The ground-state spin of Mn₁₂ as a cubane inside an eight-membered ring

Sites 1, 2, 3, 4 are Mn⁴⁺ (s = 3/2); sites 5…12 are Mn³⁺ (s = 2). H = Σ J Sᵢ·Sⱼ over 26 bonds (model values, cm⁻¹):
J = 150 on 1–5, 2–7, 3–9, 4–11
J = 60 on 1–2, 1–3, 1–4, 1–6, 1–12, 2–3, 2–4, 2–6, 2–8, 3–4, 3–8, 3–10, 4–10, 4–12
J = −45 on 5–6, 5–12, 6–7, 7–8, 8–9, 9–10, 10–11, 11–12
Without diagonalizing, which total spin from 0 to 22 has the least energy E(S)? M is the total Sᶻ.

Bounds, including those in the coupled state's steps, are rounded outwards (lower ones down, upper ones up). Differences and the percentage come from the printed bounds.

Lieb–Mattis fails on the loop 1–2–3–1, with its 3 antiferromagnetic bonds. A best collinear state turns 5…12 down and frustrates 1–2, 1–3, 1–4, 2–3, 2–4, 3–4, for an energy −5490 + 2×810 = −3870 and |M| = 10.

S(A) sums the spins on the sites A, and a ⊗ b → c gives the sizes of two spins and of their sum. In a coupled state Sᵢ acts as gᵢS(A) (projection theorem), with g = 1 at first. Joining A to B adds the energy K times the product S(A)·S(B), where K = Σ J gᵢgⱼ over the bonds between them:
  Align S(5,12) to 4: g = 1/2, inner bonds −45×4 = −180.
  Align S(6,7) to 4: g = 1/2, inner bonds −45×4 = −180.
  Align S(8,9) to 4: g = 1/2, inner bonds −45×4 = −180.
  Align S(10,11) to 4: g = 1/2, inner bonds −45×4 = −180.
  S₂ with S(6,7), 3/2 ⊗ 4 → 5/2: product (8.75 − 3.75 − 20)/2 = −7.5, K = 60×(1/2) + 150×(1/2) = 105, energy −787.5; g scales by (3.75 − 7.5)/8.75 = −3/7 and 10/7.
  S₁ with S(5,12), 3/2 ⊗ 4 → 5/2: product (8.75 − 3.75 − 20)/2 = −7.5, K = 150×(1/2) + 60×(1/2) = 105, energy −787.5; g scales by (3.75 − 7.5)/8.75 = −3/7 and 10/7.
  S₃ with S(8,9), 3/2 ⊗ 4 → 5/2: product (8.75 − 3.75 − 20)/2 = −7.5, K = 60×(1/2) + 150×(1/2) = 105, energy −787.5; g scales by (3.75 − 7.5)/8.75 = −3/7 and 10/7.
  S₄ with S(10,11), 3/2 ⊗ 4 → 5/2: product (8.75 − 3.75 − 20)/2 = −7.5, K = 60×(1/2) + 150×(1/2) = 105, energy −787.5; g scales by (3.75 − 7.5)/8.75 = −3/7 and 10/7.
  S(1,5,12) with S(4,10,11), 5/2 ⊗ 5/2 → 5: product (30 − 8.75 − 8.75)/2 = 6.25, K = 60×(−3/7)×(−3/7) + 60×(−3/7)×(5/7) − 45×(5/7)×(5/7) = −1485/49, energy < −189.4; g scales by 1/2 and 1/2.
  S(2,6,7) with S(3,8,9), 5/2 ⊗ 5/2 → 5: product (30 − 8.75 − 8.75)/2 = 6.25, K = 60×(−3/7)×(−3/7) + 60×(−3/7)×(5/7) − 45×(5/7)×(5/7) = −1485/49, energy < −189.4; g scales by 1/2 and 1/2.
  S(1,4,5,10,11,12) with S(2,3,6,7,8,9), 5 ⊗ 5 → 10: product (110 − 30 − 30)/2 = 25, K = 4×60×(−3/14)×(−3/14) + 2×60×(−3/14)×(5/14) − 2×45×(5/14)×(5/14) = −135/14, energy −3375/14.
So min E ≤ −4×180 − 4×787.5 − 2×189.4 − 3375/14 < −4489.8, with S = 10. A matrix-product state certifies E(10) ≤ −4792.3. Any sector with a lower bound above that is out.

Split H − 465M into solvable pieces and their symmetry images, whose minima add up to a lower bound. M′ is a piece's own M:
  40 S₁·S₅ − 60M′ is least at 3/2 ⊗ 2 → 1/2: 40×(−4.5) − 60×(1/2) = −210; likewise S₂·S₇, S₃·S₉ and S₄·S₁₁
  −45 S₅·S₆ is least at 2 ⊗ 2 → 4: 45×(−4) = −180; likewise S₅·S₁₂, S₆·S₇, S₇·S₈, S₈·S₉, S₉·S₁₀, S₁₀·S₁₁ and S₁₁·S₁₂
  50 S₁·S(5,6) − 175M′ is least at 3/2 ⊗ 4 → 5/2: 50×(−7.5) − 175×(5/2) = −812.5 [8 images]
  10 S₁·S(5,6,12) − 55M′ is least at 3/2 ⊗ 6 → 9/2: 10×(−10.5) − 55×(9/2) = −352.5; likewise S₂·S(6,7,8), S₃·S(8,9,10) and S₄·S(10,11,12)
  30 S(1,2,3,4)² is least at spin 0: 30×0 = 0
Bonds in several pieces get their full J: 2×50 + 40 + 10 = 150 on 1–5; 50 + 10 = 60 on 1–6 (and bonds equivalent by symmetry). The pieces' fields total 2×175 + 60 + 55 = 465 on 1…5, 7, 9, 11; 2×175 + 2×55 = 460 on 6, 8, 10, 12. The field missing on single spins costs at most 4×5×2 = 40. Subtract the squares' s(s+1) terms, 450. The sum is −4×210 − 8×180 − 8×812.5 − 4×352.5 − 40 − 450 = −10680, so at M = S, E(S) ≥ −10680 + 465S. That reaches −4792.3 at S ≈ 12.66, and excludes S ≥ 13.

A moment bound minimizes ⟨H⟩ requiring only ⟨O†O⟩ ≥ 0 for spin polynomials O of a given degree (at degree 3, scalars and vectors on connected sites), and that S² acts as S(S+1) in the moments used. Optimality adds two facts about a sector's lowest state: ⟨[H, Sᵢ·Sⱼ×Sₖ]⟩ = 0, and ⟨[O, [H, O]]⟩ ≥ 0 for O = Σ c Sᵢ·Sⱼ. Certified bounds on E(S) (costs are for S = 10), with a dash where one wasn't run:
S | multiplets | degree 1 (13 moments, <0.1 s) ≥ | degree 2 (330, 0.8 s) ≥ | + optimality (330, 2 s) ≥ | + degree 3 (2624, 25 s) ≥ | trial ≤
0 | 190,860 | −6433.4 | −4796.9 | −4780.5 | – | –
1 | 548,370 | −6434.0 | −4800.3 | −4784.8 | – | –
2 | 838,126 | −6435.1 | −4804.6 | −4790.7 | – | –
3 | 1,029,896 | −6436.4 | −4810.1 | −4797.5 | – | −4705.7
4 | 1,111,696 | −6437.7 | −4816.6 | −4804.9 | – | −4708.1
5 | 1,090,176 | −6438.3 | −4823.7 | −4812.4 | −4764.9 | –
6 | 986,792 | −6437.5 | −4831.0 | −4819.8 | −4774.5 | –
7 | 831,276 | −6434.0 | −4837.9 | −4826.9 | −4783.9 | –
8 | 654,476 | −6426.3 | −4843.3 | −4832.8 | −4792.4 | −4750.1
9 | 482,456 | −6411.4 | −4845.6 | −4836.0 | −4798.5 | −4767.8
10 | 333,032 | −6384.9 | −4840.2 | −4831.8 | −4797.1 | −4792.3
11 | 214,996 | −6338.1 | −4680.6 | −4667.9 | −4622.0 | −4592.5
12 | 129,476 | −6254.2 | −4418.4 | – | – | –
The spins not listed are already excluded.

Degree 1 removes none; degree 2 removes S = 11 and 12; optimality removes S = 0, 1 and 2; degree 3 removes S = 5, 6 and 7. E(10) is enclosed to 4.8 cm⁻¹ (0.10% of 4792.3). The bounds don't decide among S = 3, 4, 8, 9 and 10. The trial energy for S = 9 is 24.5 cm⁻¹ above that for 10, and E(9) is enclosed to 30.7.

Uncertified mean ⟨Sᶻᵢ⟩ at M = S = 10 in the last relaxation (trial state in brackets): −0.89 (−0.90) on {1,2,3,4}, 1.59 (1.59) on {5,7,9,11}, 1.80 (1.81) on {6,8,10,12}.